Rydberg blockade on a polyhedron of 20 triangles and 6 hexagons, at detuning Δ = 6

Among 24 atoms, the blockaded pairs are the path 1–2–…–24, 1–3, 1–4, 1–24, 2–11, 2–24, 3–11, 4–6, 5–7, 5–8, 6–21, 7–21, 8–10, 9–17, 9–19, 10–12, 12–14, 13–15, 13–23, 14–16, 15–23, 16–18, 17–19, 18–20, 20–22, 22–24. No such pair may be doubly excited. In units of half the Rabi frequency, H = −Σ σˣᵢ − Δk on the allowed configurations, where k counts excited atoms and Δ = 6. Bound the lowest energy E₀.

Bounds, including those on Hψ/ψ, ⟨k⟩ and the cliques' levels, are rounded outwards (lower ones down, upper ones up). Widths come from the printed bounds.

Keeping the blockade only inside the cliques {1,4}, {2,3,11}, {5,6,7}, {8,9,10}, {12,13,14}, {15,16}, {17,18,19}, {20,21}, {22,23,24} enlarges the space, which can only lower the energy. Each clique is then a superatom whose drive grows as √size, with lowest level −(6 + √(36 + 4×3))/2 > −6.465 and −(6 + √(36 + 4×2))/2 > −6.317, so E₀ ≥ −6×6.465 − 3×6.317 = −57.741.

Off-diagonal elements are ≤ 0, so E₀ ≥ min Hψ/ψ for any ψ > 0 (Barta). The N(k) configurations with k excitations leave at most F(k) atoms free to be excited. Take ψ = 2.1ᵏ. Then Hψ/ψ (last column) is lowest for an excited set that leaves the most free:
k | N | such a set | its free atoms | F | −k/2.1 − 6k − 2.1F ≥
0 | 1 | {} | {1…24} | 24 | −50.4
1 | 24 | {1} | {5…23} | 19 | −46.38
2 | 228 | {1,11} | {5…9,13…23} | 16 | −46.56
3 | 1092 | {2,4,7} | {9,10,12…20,22,23} | 13 | −46.73
4 | 2778 | {1,6,8,11} | {13…20,22,23} | 10 | −46.91
5 | 3624 | {1,6,8,11,22} | {13…19} | 7 | −47.09
6 | 2144 | {1,5,9,11,18,21} | {13,14,15,23} | 4 | −47.26
7 | 428 | {1,5,9,11,14,18,21} | {23} | 1 | −47.44
8 | 13 | {1,5,9,11,14,18,21,23} | {} | 0 | −51.81
So this ψ gives E₀ ≥ −51.81. From above, ψ = 23ᵏ weights the rows by N×529ᵏ, mostly k = 7 (5.86%) and k = 8 (94.09%). The unrounded weights give ⟨k⟩ ≥ 7.940, so E₀ ≤ −(6 + 2/23)⟨k⟩ ≤ −48.33.

Now let ψ be any function of k. Barta gives E₀ ≥ −49.58 if every ratio r(k) = ψ(k+1)/ψ(k) has F(k)r(k) ≤ 49.58 − 6k − k/r(k−1). Rounding each down:
  r(0) = 49.58/24 → 2.065
  r(1) = (49.58 − 6 − 1/2.065)/19 → 2.268
  r(2) = (49.58 − 12 − 2/2.268)/16 → 2.293
  r(3) = (49.58 − 18 − 3/2.293)/13 → 2.328
  r(4) = (49.58 − 24 − 4/2.328)/10 → 2.386
  r(5) = (49.58 − 30 − 5/2.386)/7 → 2.497
  r(6) = (49.58 − 36 − 6/2.497)/4 → 2.794
  r(7) = (49.58 − 42 − 7/2.794)/1 → 5.074
and finally 49.58 − 48 − 8/5.074 ≈ 0.0033 ≥ 0. This is a tridiagonal eigenproblem with squared off-diagonals (k+1)F(k) = 24, 38, 48, 52, 50, 42, 28, 8. Rayleigh's upper bound replaces F(k) by its mean (k+1)N(k+1)/N(k), giving 24, 2²×228/24 ≈ 38.0, 3²×1092/228 ≈ 43.1, 4²×2778/1092 ≈ 40.7, 5²×3624/2778 ≈ 32.6, 6²×2144/3624 ≈ 21.3, 7²×428/2144 ≈ 9.78, 8²×13/428 ≈ 1.94.

Barta's and Rayleigh's bounds, each optimized separately, with parameters counted after symmetry and widths relative to the 1.3014 that driving provably gains below −48:
  ψ(k), from the two tridiagonal eigenvalues (8 parameters): [−49.5774, −48.3551], 94%
  a factor per excited atom (5 parameters): [−51.7129, −48.9934], 209%
  × a function of k (12 parameters, 0.1 s): [−49.5774, −48.9952], 45%
  × a factor per free atom (17 parameters, 0.4 s): [−49.3587, −49.2366], 9.4%
  × second-neighbour pair factors (24 parameters, 0.3 s): [−49.3585, −49.2368], 9.4%
  eigenvector (all 10,332 configurations): [−49.3015, −49.3014]

Eigenvectors also give E₀ ≥ −47.3556 at Δ = 5.75 and −51.2516 at 6.25. By concavity in Δ, the ground state's ⟨k⟩ lies between 4(49.3014 − 47.3556) = 7.7832 and 4(51.2516 − 49.3014) = 7.8008. So a measurement finds one of the 13 maximum independent sets with probability ≥ ⟨k⟩ − 7 ≥ 0.7832 (numerically 0.81).